Beyond T2 with three-electron density matrices: BBr, (10e, 8o)

The bond length is set to 1.89 Å. H is the Coulomb Hamiltonian of 10 electrons in the 8 natural orbitals of a ¹A₁ CASSCF/cc-pVDZ solution, with 15 inner orbitals (8 a₁, 1 a₂, 3 b₁, 3 b₂) kept full. This finite model is defined by its integrals in double precision, and its lower bounds say nothing about the continuum.

Orbitals (C2v labels; main atomic weights):
1 (a₁): Br 4sσ
2 (b₁), 3 (b₂): Br 4pπ
4 (a₁): σ; Br 4p 71%, B 2p 17%
5 (a₁): σ on B; B 2s 77%, B 2p 21%
6 (b₁), 7 (b₂): B 2pπ
8 (a₁): σ*; B 2p 45%, Br 4p 25%, non-valence 16%

The determinant Φ with occupations |22222000⟩ lies at −2597.0078 hartree. E is H's lowest singlet eigenvalue, in millihartree (mEh) from there, and −E will be called the correlation energy. How much of the gap that the two-electron conditions leave do the four three-electron conditions close, and which of them matter?

Energy bounds are rounded outwards (lower ones down, upper ones up). The gaps and percentages that follow come from the printed numbers, except the last sentence's shares, which are rounded to add up to 100%.

⟨H⟩ is linear in the one- and two-electron density matrices (the moments), so its minimum under conditions that every state obeys is a lower bound, here certified in interval arithmetic. The minimizing moments are called the optimum. With annihilators a, occupations n = a†a and their total N, ⟨B†B⟩ ≥ 0 for any linear combination B of monomials aa (D), a†a† (Q) or a†a (G). For aaa (T1) or a†aa (T2), the three-electron terms cancel in ⟨B†B + BB†⟩ ≥ 0. The moments are spin-invariant, and obey the sum rules ⟨X(N − 10)⟩ = ⟨XS_z⟩ = 0 for X = 1 or a†a.

Full CI (328 ¹A₁ functions) gives a state Ψ with the leading weights |22222000⟩ 0.916, |22220200⟩ 0.030, |22220020⟩ 0.030, |22202002⟩ 0.0052, |21212101⟩ 0.0042, |22112011⟩ 0.0042. Ψ proves E ≤ −62.6366 and is numerically exact, so a lower bound's gap to that is its own slack. With two-electron moments alone:
conditions | E ≥ | gap | gap over −E | seconds
DQG | −67.89 | 5.2534 | 8.4% | 0.2
DQG+T1 | −65.35 | 2.7134 | 4.3% | 0.4
DQG+T1+T2 | −62.8156 | 0.1790 | 0.29% | 2.4

T1 and T2 each ask only that a sum of two squares be positive. With three-electron moments as further unknowns, each square can be held positive alone: ⟨B†B⟩ ≥ 0 for B of type aaa (D3) and a†a†a† (Q3), which add up to T1, and a†aa (E3) and a†a†a (F3), which add up to T2. The sum rules, now also with X = a†a†aa, tie the 120 electron triples to the 45 pairs. The unknowns grow from 352 to 4,488, and the new conditions are matrices of these sizes, by spatial symmetry.
operators | a₁ | a₂ | b₁ | b₂
D3, Q3, spin 1/2 | 52 | 32 | 42 | 42
D3, Q3, spin 3/2 | 12 | 16 | 14 | 14
E3, F3, spin 1/2 | 160 | 96 | 128 | 128
E3, F3, spin 3/2 | 64 | 48 | 56 | 56

Each line below adds some of them to DQG+T1+T2. An eigenvalue is the least value of a condition's mean square over B with coefficients of norm 1, and the last column has those below −10⁻⁵ of the conditions left out, at the optimum found. That optimum is uncertified. Its three-electron moments do not enter ⟨H⟩ and need not be unique, so one violated inequality can sometimes be mended at no cost, even where the whole condition cannot.
added | E ≥ | gap over −E | share of the DQG+T1+T2 gap closed | seconds | eigenvalues
D3 and Q3 | −62.8139 | 0.28% | 0.9% | 71 | E3 −0.0025, F3 −0.0035
E3 | −62.7522 | 0.18% | 35% | 64 | Q3 −0.00045, F3 −0.0011
F3 | −62.6631 | 0.042% | 85% | 68 | D3 −0.00015, E3 −0.00039
E3 and F3 | −62.6432 | 0.011% | 96% | 74 | –
all four | −62.6422 | 0.0089% | 97% | 82 | –

With D3 and Q3, the optimum violates F3, for example on orbitals 4 [σ], 5 [σ on B] and 8 [σ*]. Take B₁ = a†₅↑a†₈↑a₄↓ and B₂ = a†₄↑a†₈↑a₅↓.
rounded mean of | Ψ | optimum
B₁†B₁ = n₄↓(1−n₅↑)(1−n₈↑) = n₄↓ − n₄↓n₅↑ − n₄↓n₈↑ + n₄↓n₅↑n₈↑ | 0.05943 | 0.05976
B₂†B₂ = (1−n₄↑)n₅↓(1−n₈↑) | 0.00023 | 0.00006
B₁†B₂ = −(1−n₈↑)a†₄↑a†₄↓a₅↓a₅↑ | −0.00341 | −0.00358
In the last column the cross term's size exceeds the Cauchy–Schwarz limit √(0.05976×0.00006) = 0.00189. For B = B₁ + 11B₂, ⟨B†B⟩ = 0.05976 + 121×0.00006 − 22×0.00358 = −0.01174, against 0.01224 in Ψ. T2 lets this pass, because the optimum's ⟨BB†⟩ is about 0.075, which makes up for it. Imposing this 2×2 block alone gains next to nothing.

With E3, the optimum violates F3, for example on orbitals 1 [Br 4sσ] and 2, 3 [Br 4pπ]. Take B₁ = a†₂↑a†₃↑a₁↓ and B₂ = a†₁↑a†₃↑a₂↓.
rounded mean of | Ψ | optimum
B₁†B₁ = n₁↓(1−n₂↑)(1−n₃↑) = n₁↓ − n₁↓n₂↑ − n₁↓n₃↑ + n₁↓n₂↑n₃↑ | 0.00058 | 0.00050
B₂†B₂ = (1−n₁↑)n₂↓(1−n₃↑) | 0.00001 | −0.00006
B₁†B₂ = −(1−n₃↑)a†₁↑a†₁↓a₂↓a₂↑ | 0.00000 | 0.00031
The last column's −0.00006 for B₂ is already impossible, and the cross term makes it worse. For B = B₁ − 2B₂, ⟨B†B⟩ = 0.00050 − 4×0.00006 − 4×0.00031 = −0.00098, against 0.00062 in Ψ. T2 lets this pass, because the optimum's ⟨BB†⟩ is about 0.023, which makes up for it. Imposing this 2×2 block alone gives E ≥ −62.7520, closing 0.2% of the gap of that rung.

The optima can be compared with Ψ. In this selection, n with no arrow counts both spins, and S is an orbital's spin.
rounded mean of | Ψ | all four | DQG+T1+T2 | DQG
n₁ | 1.999 | 1.999 | 1.999 | 1.999
n₂, n₃ | 1.989 | 1.989 | 1.989 | 1.985
n₄ | 1.978 | 1.978 | 1.978 | 1.974
n₅ | 1.874 | 1.874 | 1.874 | 1.854
n₆, n₇ | 0.072 | 0.072 | 0.072 | 0.086
n₈ | 0.027 | 0.027 | 0.028 | 0.031
a†₆↑a†₆↓a₅↓a₅↑ | −0.167 | −0.167 | −0.167 | −0.184
a†₈↑a†₈↓a₄↓a₄↑ | −0.074 | −0.074 | −0.075 | −0.085
a†₇↑a†₇↓a₆↓a₆↑ | 0.030 | 0.030 | 0.030 | 0.036
S₄·S₈ | −0.007 | −0.007 | −0.007 | −0.006
S₂·S₆ | −0.006 | −0.006 | −0.006 | −0.006

So −62.6422 ≤ E ≤ −62.6366. The three-electron conditions divide the gap by about 0.1790/0.0056 = 32, for 34 times the run time. What is left is the sum of the certificate's squares in Ψ. In the one found, before rounding, F3 holds 58%, E3 holds 36% and Q3 holds 6%.